Deep tunnelling of CD₃ in methoxymethanol

The CD₃ group of methoxymethanol (SMILES COCO), with the dihedrals O–C–O–C near 65° and O–C–O–H near 65°, turns about its C–O bond. In cm⁻¹, on 2π-periodic functions,

H = −2.96 d²/dφ² + V, V = 598(1 − cos 3φ)/2 − 15(1 − cos 6φ)/2.

V was fitted to MP2/def2-TZVP energies along a relaxed scan, and F = 2.96 comes from the reduced moment of inertia; the rounded numbers define H.

The ground state, of energy E₀, has period 2π/3. The lowest level whose state gains a phase exp(2πi/3) over that angle lies higher by δ. Bound δ without subtracting two energies. All claims are about this model, not about experiment.

Bounds on E₀, δ and the integrals M and R are rounded outwards (lower ones down, upper ones up), but the tabulated q± and ψ± to the nearest. Ratios, percentages and bounds on δ come from the printed numbers.

Put θ = 3φ, let ψ be the ground state, and write M = ∫ψ² dθ and R = ∫ψ⁻² dθ over one period. Write the other state as fψ, with f(θ + 2π) = exp(2πi/3)f(θ). Then δ = min 26.64∫ψ²|f′|²/∫ψ²|f|². Over any period f changes by √3|f|, so by Cauchy–Schwarz 3|f|² ≤ R∫ψ²|f′|², and δ ≥ 79.92/(MR). Since 4·15 < 598, V rises all the way from θ = 0 to π, and ψ falls. Now try f = 1 + (exp(2πi/3) − 1)t, with t(θ) = R⁻¹∫₀^θ ψ⁻². It has |f|² = 1 − 3t(1 − t), and ψ²t ≤ θ/R up to π, so ∫ψ²|f|² ≥ M − 3π²/R and δ ≤ 79.92/(MR − 3π²).

A rough E₀ is enough. With c = cos θ, exp(2.13c) has local energy 163.137 − 242.2568c + 135.863c² ≥ 55.1, which is Barta's lower bound. The state cos^8(θ/2) has ⟨c⟩ = 8/9 and energy 26.64·8²/60 + 598/18 − 15·17/(9·10) ≈ 28.42 + 33.22 − 2.83. So 55.1 ≤ E₀ ≤ 58.9.

Start at the barrier top with ψ = 1, ψ′ = 0, and follow ψ″ = qψ, q = (V − E₀)/26.64, into the well. By Sturm's comparison a larger q makes ψ larger. On 8 steps of 22.5°, use q₊ = (max V − 55.1)/26.64 or q₋ = (min V − 58.9)/26.64, with values of ψ± at each step's end:

θ | V | q₋ | q₊ | ψ₋ | ψ₊
180° to 157.5° | 598.0 to 573.0 | 19.30 | 20.38 | 2.90 | 3.03
157.5° to 135° | 573.0 to 502.9 | 16.67 | 19.44 | 14.5 | 16.8
135° to 112.5° | 502.9 to 400.6 | 12.83 | 16.81 | 62.9 | 87.2
112.5° to 90° | 400.6 to 284.0 | 8.450 | 12.97 | 218 | 383
90° to 67.5° | 284.0 to 171.8 | 4.237 | 8.592 | 577 | 1340
67.5° to 45° | 171.8 to 80.1 | 0.7949 | 4.380 | 1120 | 3580
45° to 22.5° | 80.1 to 20.6 | −1.439 | 0.9375 | 1580 | 7060
22.5° to 0° | 20.6 to 0.0 | −2.211 | −1.296 | held | 10100

The first entries are cosh(4.393π/8) and cosh(4.514π/8). ψ₋ is held constant from the step on which it would turn down, since the true ψ keeps rising. Integrating exactly, M ≤ 2∫ψ₊² ≤ 8.85×10⁷ and R ≤ 2∫ψ₋⁻² ≤ 0.457, which already proves δ ≥ 1.97×10⁻⁶ cm⁻¹. The table refines the steps, and its starred rows use 58.66 ≤ E₀ ≤ 58.661, from 11 plane waves and a Schur complement.

steps | M | R | δ | upper/lower | time
8 | [4190000, 8.85×10⁷] | [0.443, 0.457] | [1.97×10⁻⁶, 4.31×10⁻⁵] | 22 | 2 ms
20 | [1.08×10⁷, 3.94×10⁷] | [0.4439, 0.4484] | [4.52×10⁻⁶, 1.67×10⁻⁵] | 3.7 | 2 ms
100 | [1.74×10⁷, 2.51×10⁷] | [0.4445, 0.4466] | [7.12×10⁻⁶, 1.04×10⁻⁵] | 1.46 | 7 ms
500 | [1.91×10⁷, 2.29×10⁷] | [0.4446, 0.4464] | [7.81×10⁻⁶, 9.42×10⁻⁶] | 1.21 | 40 ms
2500 | [1.94×10⁷, 2.25×10⁷] | [0.4447, 0.4464] | [7.95×10⁻⁶, 9.27×10⁻⁶] | 1.17 | 200 ms
2500* | [1.964×10⁷, 1.983×10⁷] | [0.446201, 0.446222] | [9.031×10⁻⁶, 9.120×10⁻⁶] | 1.0099 | 200 ms
20000* | [1.9723×10⁷, 1.9747×10⁷] | [0.4462102, 0.4462132] | [9.070×10⁻⁶, 9.082×10⁻⁶] | 1.0013 | 1.3 s

At 2500 steps the rough E₀ accounts for 94% of ln(upper/lower). In the end E₀ is known to 0.001 cm⁻¹ and δ to 1.2×10⁻⁸, or 0.13% of itself; subtraction would need both levels to 10 digits (uncertified, it gives 9.0755×10⁻⁶). Half a tunnelling period of the CD₃ group in methoxymethanol is about 1.8×10⁻⁶ s. Mathieu's deep-well formula 159.84·√(2/π)·s^(3/4)·exp(−4√s), with s = 598/26.64 ≈ 22.4474 and the term −15(1 − cos 6φ)/2 ignored, gives 7.74×10⁻⁶, or 0.853 times the lower bound.

Gaps and ratios use the printed bounds unless stated. Intermediate decimals and uncertified values are each rounded from full precision. The final bounds are the row with 20000 steps, and the worked staircase is the first row.